Casimir inequalities for a spin-½ Heisenberg strip with three sites, one triangle and three squares per cell

Each cell n ∈ ℤ has spins aₙ, bₙ and cₙ of length ½ (ħ = 1), and

H = Σₙ [aₙ·bₙ + aₙ·cₙ + aₙ·aₙ₊₁ + bₙ·cₙ + cₙ·bₙ₊₁ + cₙ·aₙ₊₂].

Bound the ground-state energy per cell, e, in exact rationals by adding angular momenta.

Bounds and percentage ranges are rounded outwards (lower ends down, upper ends up), but a fraction's decimal after ≈ is rounded to the nearest. The gap and percentages come from the printed bounds.

Averaged over n, let x = ⟨aₙ·bₙ⟩, y = ⟨aₙ·cₙ⟩, z = ⟨aₙ·aₙ₊₁⟩, u = ⟨bₙ·cₙ⟩, v = ⟨cₙ·bₙ₊₁⟩ and w = ⟨cₙ·aₙ₊₂⟩, so that e = x + y + z + u + v + w. A block here is two groups of spins, with one coupling inside each and one between them. The pairs in a group of total length A add up to [A(A + 1) − Σs(s + 1)]/2, and groups of lengths A ≥ B have a scalar product in [−B(A + 1), AB]. A block's lowest level is a linear inequality on the means, and a linear program combines these.

Single bonds give x ≥ −3/4, y ≥ −3/4, z ≥ −3/4, u ≥ −3/4, v ≥ −3/4 and w ≥ −3/4, so e ≥ −3/4 − 3/4 − 3/4 − 3/4 − 3/4 − 3/4 = −9/2 = −4.5.

Blocks of three spins:
- (a₁ + b₁ + c₁)² ≥ 3/4 (spin ½ or more) puts its three pairs' sum at or above (3/4 − 3×3/4)/2, so x + y + u ≥ −3/4 (the last optimum had −9/4).
- a₂·(a₁ + a₃) ≥ −½×(1 + 1), so z ≥ −1/2 (was −3/4).
- c₁·(b₂ + a₃) ≥ −½×(1 + 1), so v + w ≥ −1 (was −3/2).
Then e = (x + y + u) + z + (v + w) ≥ −3/4 − 1/2 − 1 = −9/4 = −2.25. An optimal point is x = −1/2, y = 1/4, z = −1/2, u = −1/2, v = −1/2, w = −1/2. Such blocks of four, five or six gain nothing in x, y, z, u, v and w alone.

Bring in the uncoupled p = ⟨cₙ·aₙ₊₁⟩ and q = ⟨bₙ·aₙ₊₁⟩, which must cancel in the end:
- With a₂ + b₂ of length 0 or 1, 2 (a₂ + b₂)·(c₁ + c₂ + a₃) + 5 a₂·b₂ is at least 0 − 15/4 = −15/4 or −5 + 5/4 = −15/4, so 5x + 2y + 2z + 2u + 2v + 2p + 2q ≥ −15/4.
- With c₁ + a₂ of length 0 or 1, 2 (c₁ + a₂)·(a₁ + b₂ + a₃) + 5 c₁·a₂ is at least 0 − 15/4 = −15/4 or −5 + 5/4 = −15/4, so 2x + 2y + 4z + 2v + 2w + 5p ≥ −15/4.
- a₂·(a₁ + c₂ + a₃) ≥ −½×(3/2 + 1), so y + 2z ≥ −5/4.
- a₃·(c₁ + a₂ + a₄) ≥ −½×(3/2 + 1), so 2z + w ≥ −5/4 (was −3/2).
- With b₁ + c₁ of length 0 or 1, −2 a₂·(b₁ + c₁) + b₁·c₁ is at least 0 − 3/4 = −3/4 or −1 + 1/4 = −3/4, so u − 2p − 2q ≥ −3/4.
- (c₁ + b₂ + a₃)² ≥ 3/4 (spin ½ or more) puts its three pairs' sum at or above (3/4 − 3×3/4)/2, so v + w + q ≥ −3/4.
Then e = (1/30)(5x + 2y + 2z + 2u + 2v + 2p + 2q) + (2/15)(2x + 2y + 4z + 2v + 2w + 5p) + (17/30)(x + y + u) + (1/10)(y + 2z) + (1/15)z + (1/15)(2z + w) + (11/30)(u − 2p − 2q) + (2/3)(v + w + q) ≥ −1/8 − 1/2 − 17/40 − 1/8 − 1/30 − 1/12 − 11/40 − 1/2 = −31/15 ≈ −2.0667. An optimal point is x = −11/60, y = −1/4, z = −1/2, u = −19/60, v = −17/30, w = −1/4, p = 3/20, q = 1/15.

All two-group blocks of up to six among nine consecutive spins (ordered a₁, b₁, c₁, a₂, …), with 24 unknowns, give e ≥ −1.8623 from 18 inequalities, a separate certificate that is not printed. The uncoupled p and q were picked with hindsight, by trying subsets of the means in this program's certificate.

From above, take products of blocks in which two groups at full length are coupled to their least total spin. The projection theorem gives the moments, and a bond between blocks has their product. Periods of 1, 2 and 3 cells were searched.
- Single spins, repeated every two cells: point a₁, b₂, c₂ up and b₁, c₁, a₂ down. Then x = −1/4, y = −1/4, z = −1/4, u = 1/4, v = −1/4 and w = −1/4, so e ≤ −1.
- Pairs, repeated every two cells: couple c₁ with b₂ to a singlet, so that ⟨c₁·b₂⟩ = −3/4; point a₁, c₂ up and b₁, a₂ down. Then x = (−1/4 + 0)/2 = −1/8, y = (0 − 1/4)/2 = −1/8, z = −1/4, u = 0, v = (−3/4 − 1/4)/2 = −1/2 and w = (0 − 1/4)/2 = −1/8, so e ≤ −9/8 = −1.125.
- Up to four spins, repeated every two cells: couple a₁ + b₂ (spin 1) with c₁ + a₂ (spin 1) to a singlet, so that, for example, ⟨a₁·c₁⟩ = −1/2; couple c₂ with b₃ to a singlet, so that ⟨c₂·b₃⟩ = −3/4. Then x = (0 − 1/2)/2 = −1/4, y = (−1/2 + 0)/2 = −1/4, z = (−1/2 + 0)/2 = −1/4, u = 0, v = (−1/2 − 3/4)/2 = −5/8 and w = 0, so e ≤ −11/8 = −1.375.

Numerically, locally translation-invariant density matrices on 11 spins certify e ≥ −1.724 (0.9 s for the best cluster tried), and a matrix-product state of bond dimension 32 certifies e ≤ −1.662 (1 s). The gap between the rational bounds −1.8623 (from all two-group blocks) and −11/8 is 0.487, about 29% of |e| ≈ 1.662. By the numerical bounds, the rational lower bound's own error is 28 to 42% of that gap.

The matrix-product state has x = −0.29629, y = −0.22615, z = −0.32417, u = 0.02261, v = −0.59244, w = −0.24650, p = 0.18822 and q = 0.17069 (uncertified). Its excess over −31/15 is the sum of each inequality's slack times its multiplier:

inequality | slack | multiplier | product
5x + 2y + 2z + 2u + 2v + 2p + 2q ≥ −15/4 | 0.74607 | 1/30 | 0.0249
2x + 2y + 4z + 2v + 2w + 5p ≥ −15/4 | 0.67166 | 2/15 | 0.0896
x + y + u ≥ −3/4 | 0.25017 | 17/30 | 0.1418
y + 2z ≥ −5/4 | 0.37551 | 1/10 | 0.0376
z ≥ −1/2 | 0.17583 | 1/15 | 0.0117
2z + w ≥ −5/4 | 0.35516 | 1/15 | 0.0237
u − 2p − 2q ≥ −3/4 | 0.05479 | 11/30 | 0.0201
v + w + q ≥ −3/4 | 0.08175 | 2/3 | 0.0545

These products, from the rounded means, add up to 0.4039.

With coupling J on the w bonds, e = x + y + z + u + v + Jw. Leaving out the uncoupled pairs, the inequalities above give:

J | optimal x, y, z, u, v, w | e ≥
0 to 3/2 | −1/4, −1/4, −1/2, −1/4, −3/4, −1/4 | −2 − (1/4)J
3/2 to 4 | −1/4, −1/4, −1/4, −1/4, −1/4, −3/4 | −5/4 − (3/4)J